The order of the levels of a Woods–Saxon model of the protons in ¹²⁰Sn

In the continuum in three dimensions, H = −21∇² + V(r), in MeV and fm, with V(r) = −56/(1 + e^(1.5(r − 6.3))). The spin–orbit term −0.7(ℓ·s)V′/r is added, and so is the field of a uniformly charged ball of radius 6.3, which is 71/r outside it. The parameters are round model values. A level's label starts with its number of radial nodes plus one. In what order do the bound levels come, as 50 spin-½ particles fill them, and how short a proof does each step have?

Bounds are rounded outwards (lower ones down, upper ones up), and each staircase's heights away from the curve that it bounds, sometimes with an extra margin. Gaps between levels come from the printed numbers.

At a fixed energy ε, the reduced radial function obeys w″ = Qw, with Q = ℓ(ℓ + 1)/r² + (U − ε)/21 and U the whole potential. By Sturm's theorem its zeros count the sector's levels below ε, and raising Q can only remove zeros. So a staircase above Q can prove that one level is below ε, and a staircase below Q that the next is above. The table lists consecutive levels from a validated integration, leaving out the deepest, with the running number of states. It then gives the gap to the next level, between the middles of their intervals and relative to the lower one's binding energy, a separating ε, and the fewest steps found for the two staircases, with at most 60 each and round radii.

level | E between | states | gap | ε | steps
1d3/2 | −21.62 and −21.61 | 18 | 6.5% | −20.9 | 36 + 17
2s1/2 | −20.21 and −20.20 | 20 | 15% | −19 | 11 + 11
1f7/2 | −17.12 and −17.11 | 28 | 22% | −15 | 14 + 14
1f5/2 | −13.42 and −13.41 | 34 | 7.6% | – | none found
2p3/2 | −12.40 and −12.39 | 38 | 12% | – | none found
2p1/2 | −10.95 and −10.94 | 40 | 9.2% | – | none found
1g9/2 | −9.941 and −9.940 | 50 | 55% | −8 | 16 + 13
2d5/2 | −4.475 and −4.474 | 56 | 5.2% | – | none found
1g7/2 | −4.244 and −4.243 | 64 | 46% | −3.3 | 33 + 26
1h11/2 | −2.280 and −2.279 | 76 | – | – | –
In this model the 50 particles close the 1g9/2 shell, at least 5.46 below 2d5/2.

Two of these pairs of staircases are written out below. On a step of height ±k², let a be k times its length. Then y = w′/w becomes k(y + k tanh a)/(k + y tanh a) for +k², and k(y − k tan a)/(k + y tan a) for −k². w starts at zero, and the last step adds a zero if it's entered with y < −k. A wall is an infinitely high step, which starts w at zero or ends the count. Each row gives the radius where a step ends, its height (proved in interval arithmetic), a, the new y and the zeros so far. The proof itself uses unrounded a and y.

For 2s1/2 < −19, ℓ = 0 and ℓ·s = 0, and a staircase above Q must give at least two zeros:
r | height | a | y | zeros
4.3 | −0.95 | 4.191 | 0.5597 | 1
4.7 | −0.88 | 0.3752 | 0.1540 | 1
5 | −0.79 | 0.2666 | −0.08476 | 1
5.3 | −0.66 | 0.2437 | −0.2944 | 1
5.5 | −0.54 | 0.1470 | −0.4286 | 1
5.8 | −0.32 | 0.1697 | −0.6040 | 1
6.1 | −0.07 | 0.07937 | −0.7637 | 1
6.4 | 0.2 | 0.1342 | −0.9117 | 1
6.7 | 0.47 | 0.2057 | −1.058 | 1
7.5 | 0.98 | 0.7920 | −1.372 | 1
∞ | 1.24 | – | k ≈ 1.114 | 2

For 1f7/2 > −19, ℓ = 3 and ℓ·s = 3/2, and a staircase below Q must give no zeros:
r | height | a | y | zeros
2.35 | 1.181 | 2.554 | 1.100 | 0
2.95 | 0.371 | 0.3655 | 0.8046 | 0
3.4 | 0.021 | 0.06521 | 0.5979 | 0
3.8 | −0.188 | 0.1734 | 0.4204 | 0
4.2 | −0.326 | 0.2284 | 0.2456 | 0
5.5 | −0.414 | 0.8365 | −0.3283 | 0
5.8 | −0.284 | 0.1599 | −0.4599 | 0
6.1 | −0.13 | 0.1082 | −0.5793 | 0
6.5 | 0.08 | 0.1131 | −0.7117 | 0
7.1 | 0.416 | 0.3870 | −0.7989 | 0
∞ | 0.896 | – | k ≈ 0.9466 | 0

For 1g9/2 < −8, ℓ = 4 and ℓ·s = 2, and a staircase above Q must give at least one zero:
r | height | a | y | zeros
2 | wall | – | ∞ | 0
2.75 | 3.493 | 1.402 | 2.110 | 0
3.2 | 1.116 | 0.4754 | 1.368 | 0
3.6 | 0.413 | 0.2571 | 0.9963 | 0
3.9 | −0.005 | 0.02121 | 0.7659 | 0
4.2 | −0.234 | 0.1451 | 0.5645 | 0
4.5 | −0.409 | 0.1919 | 0.3759 | 0
4.8 | −0.535 | 0.2194 | 0.1909 | 0
5.4 | −0.612 | 0.4694 | −0.1832 | 0
5.7 | −0.515 | 0.2153 | −0.3603 | 0
6 | −0.352 | 0.1780 | −0.5243 | 0
6.2 | −0.211 | 0.09187 | −0.6332 | 0
6.5 | 0.03 | 0.05196 | −0.7704 | 0
6.8 | 0.276 | 0.1576 | −0.8930 | 0
7.3 | 0.619 | 0.3934 | −1.041 | 0
∞ | 0.949 | – | k ≈ 0.9742 | 1

For 2d5/2 > −8, ℓ = 2 and ℓ·s = 1, and a staircase below Q must give at most one zero:
r | height | a | y | zeros
1.35 | 1.79 | 1.806 | 1.412 | 0
1.85 | 0.25 | 0.2500 | 0.9071 | 0
2.3 | −0.38 | 0.2774 | 0.5156 | 0
2.8 | −0.76 | 0.4359 | 0.08587 | 0
3.4 | −1.02 | 0.6060 | −0.5798 | 0
5.4 | −1.2 | 2.191 | 0.5481 | 1
5.8 | −1.01 | 0.4020 | 0.09806 | 1
6.1 | −0.78 | 0.2650 | −0.1374 | 1
6.5 | −0.55 | 0.2966 | −0.3860 | 1
6.9 | −0.2 | 0.1789 | −0.5532 | 1
7.6 | 0.14 | 0.2619 | −0.7360 | 1
14 | 0.55 | 4.746 | 0.7127 | 1
∞ | 0.38 | – | k ≈ 0.6164 | 1